Handy–Bessis bounds for the potential 1/r⁴ + 2r² + 2r⁴ (three dimensions, ℓ = 0)

A particle in three dimensions has H = p² + V(r), with V = 1/r⁴ + 2r² + 2r⁴ and ħ = 2m = 1. Its angular momentum is ℓ = 0. Bound the lowest level of this sector, E₀.

Bounds, including derived ones, are rounded outwards (lower ones down, upper ones up). Widths come from the printed numbers.

The reduced radial function u obeys −u″ + Uu = Eu, with U = V, and vanishes at the origin faster than any power. The lowest state has no node, so μₜ = ∫rᵗu dr are the moments of a positive measure. For a test function h, (H − E)h = R with
  R = −h″ + (2r⁴ + 2r² + r⁻⁴ − E)h.
At E = E₀, ∫Ru dr = 0. Taking h = rᵗ for any integer t gives
  2μₜ₊₄ + 2μₜ₊₂ − Eμₜ − t(t − 1)μₜ₋₂ + μₜ₋₄ = 0
With μ₀ = 1, in terms of E, μ₁, μ₋₁, μ₂, μ₋₂, μ₃, μ₋₃ and μ₄,
  μ₋₄ = E − 2μ₂ − 2μ₄
  μ₋₅ = −2μ₁ + Eμ₋₁ − 2μ₃ + 2μ₋₃
  μ₅ = 0.5Eμ₁ − μ₃ − 0.5μ₋₃
  μ₋₆ = −2 + 6E − 14μ₂ + Eμ₋₂ − 12μ₄

Their Hankel matrix must be positive, also when weighted by r. Where that fails, some h has R > 0, which the integral above forbids at E₀. At E = 7,
  h = 400r² − 2300r + 3980 − 1950r⁻¹ + 400r⁻² − 30r⁻³ + r⁻⁴
  h″ = 800 − 3900r⁻³ + 2400r⁻⁴ − 360r⁻⁵ + 20r⁻⁶
  R = 800r⁶ − 4600r⁵ + 8760r⁴ − 8500r³ + 5960r² + 12140r − 27858 + 13590r⁻¹ − 2398r⁻² + 1810r⁻³ + 1573r⁻⁴ − 1590r⁻⁵ + 380r⁻⁶ − 30r⁻⁷ + r⁻⁸
R is positive for r > 0, with minimum 29 at r ≈ 0.976. As h > 0 too, the local energy E + R/h exceeds E, and E₀ > 7 (Barta).
At E = 9.7,
  h = 100000r³ − 450000r² + 684000r − 403500 + 118000r⁻¹ − 17000r⁻² + 1000r⁻³ + r⁻⁵
  h″ = 600000r − 900000 + 236000r⁻³ − 102000r⁻⁴ + 12000r⁻⁵ + 30r⁻⁷
  R = 200000r⁷ − 900000r⁶ + 1568000r⁵ − 1707000r⁴ + 634000r³ + 3524000r² − 6996800r + 4779950 − 1042598r⁻¹ − 285100r⁻² + 438302r⁻³ − 301500r⁻⁴ + 105990.3r⁻⁵ − 17000r⁻⁶ + 970r⁻⁷ + r⁻⁹
R is positive for r > 0, with minimum 680 at r ≈ 0.969. Also h > 0, so E₀ > 9.7.
At E = 25,
  h = 100r³ − 1200r² + 5100r − 8640 + 5950r⁻¹ − 2000r⁻² + 350r⁻³ − 30r⁻⁴ + r⁻⁵
  h″ = 600r − 2400 + 11900r⁻³ − 12000r⁻⁴ + 4200r⁻⁵ − 600r⁻⁶ + 30r⁻⁷
  R = 200r⁷ − 2400r⁶ + 10400r⁵ − 19680r⁴ + 19600r³ + 8720r² − 115500r + 214340 − 147948r⁻¹ + 48740r⁻² − 15548r⁻³ + 4110r⁻⁴ + 1725r⁻⁵ − 1400r⁻⁶ + 320r⁻⁷ − 30r⁻⁸ + r⁻⁹
R is positive for r > 0, with minimum 93 at r ≈ 0.510. Here h changes sign at r ≈ 0.384 and 1.84. Kept only where h < 0, so that hR < 0, the test function is a trial state of energy below E, so E₀ < 25.
The table has the best bounds found as more moments are used, each with an exactly checked h. Diagonalization guides the search for E. The interval's width is relative to the first excitation energy in this sector, E₁ − E₀ ≈ 13.9.

moments | matrix size | E₀ | width | seconds
r⁻⁵ to r³ | 5 | ≥ 1.3 | — | 0.02
r⁻⁶ to r⁴ | 6 | ≥ 5.6 | — | 0.02
r⁻⁷ to r⁵ | 7 | ≥ 5.6 | — | 0.03
r⁻⁸ to r⁶ | 8 | [8.3, 281.5] | 20 | 0.08
r⁻⁹ to r⁷ | 9 | [10.1, 20.9] | 0.78 | 0.05
r⁻¹¹ to r⁹ | 11 | [10.82, 11.9] | 0.078 | 0.07
r⁻¹³ to r¹¹ | 13 | [11.24, 11.38] | 0.010 | 0.1
r⁻¹⁵ to r¹³ | 15 | [11.3163, 11.340] | 0.0017 | 0.2
r⁻¹⁷ to r¹⁵ | 17 | [11.3180, 11.3218] | 2.7×10⁻⁴ | 0.2
r⁻²¹ to r¹⁹ | 21 | [11.32114, 11.321222] | 5.9×10⁻⁶ | 0.4

With moments from r⁻¹¹ to r⁹: without the matrix weighted by r, only E₀ ≥ 5.9 is found.

E₀ is concave in the coefficient of r⁴ in V, with slope ⟨r⁴⟩. The same method gives E₀ ≥ 11.009166 at 1.8 and E₀ ≥ 11.618812 at 2.2. The chords to E₀ ≤ 11.321222 at 2 put ⟨r⁴⟩ in [1.487, 1.561], and diagonalization gives 1.523.

Let E* be the lowest level for ℓ = 1. With test functions h,
  R = −h″ + (2r⁴ + 2r² + 2r⁻² + r⁻⁴ − E)h
  2μₜ₊₄ + 2μₜ₊₂ − Eμₜ − (t + 1)(t − 2)μₜ₋₂ + μₜ₋₄ = 0
  μ₋₄ = E − 2μ₂ − 2μ₋₂ − 2μ₄
  μ₋₅ = −2μ₁ + Eμ₋₁ − 2μ₃
  μ₅ = 0.5Eμ₁ − μ₋₁ − μ₃ − 0.5μ₋₃
At E = 9,
  h = 400r² − 2200r + 3770 − 1900r⁻¹ + 400r⁻² − 30r⁻³ + r⁻⁴
  h″ = 800 − 3800r⁻³ + 2400r⁻⁴ − 360r⁻⁵ + 20r⁻⁶
  R = 800r⁶ − 4400r⁵ + 8340r⁴ − 8200r³ + 4740r² + 15940r − 33128 + 12640r⁻¹ + 4342r⁻² − 1930r⁻³ + 2161r⁻⁴ − 1600r⁻⁵ + 382r⁻⁶ − 30r⁻⁷ + r⁻⁸
R is positive for r > 0, with minimum 33 at r ≈ 1.04. Also h > 0, so E* > 9.
Moments from r⁻²¹ to r¹⁹ put E* in [13.64366, 13.643784], and E* − E₀ in [2.322438, 2.322644].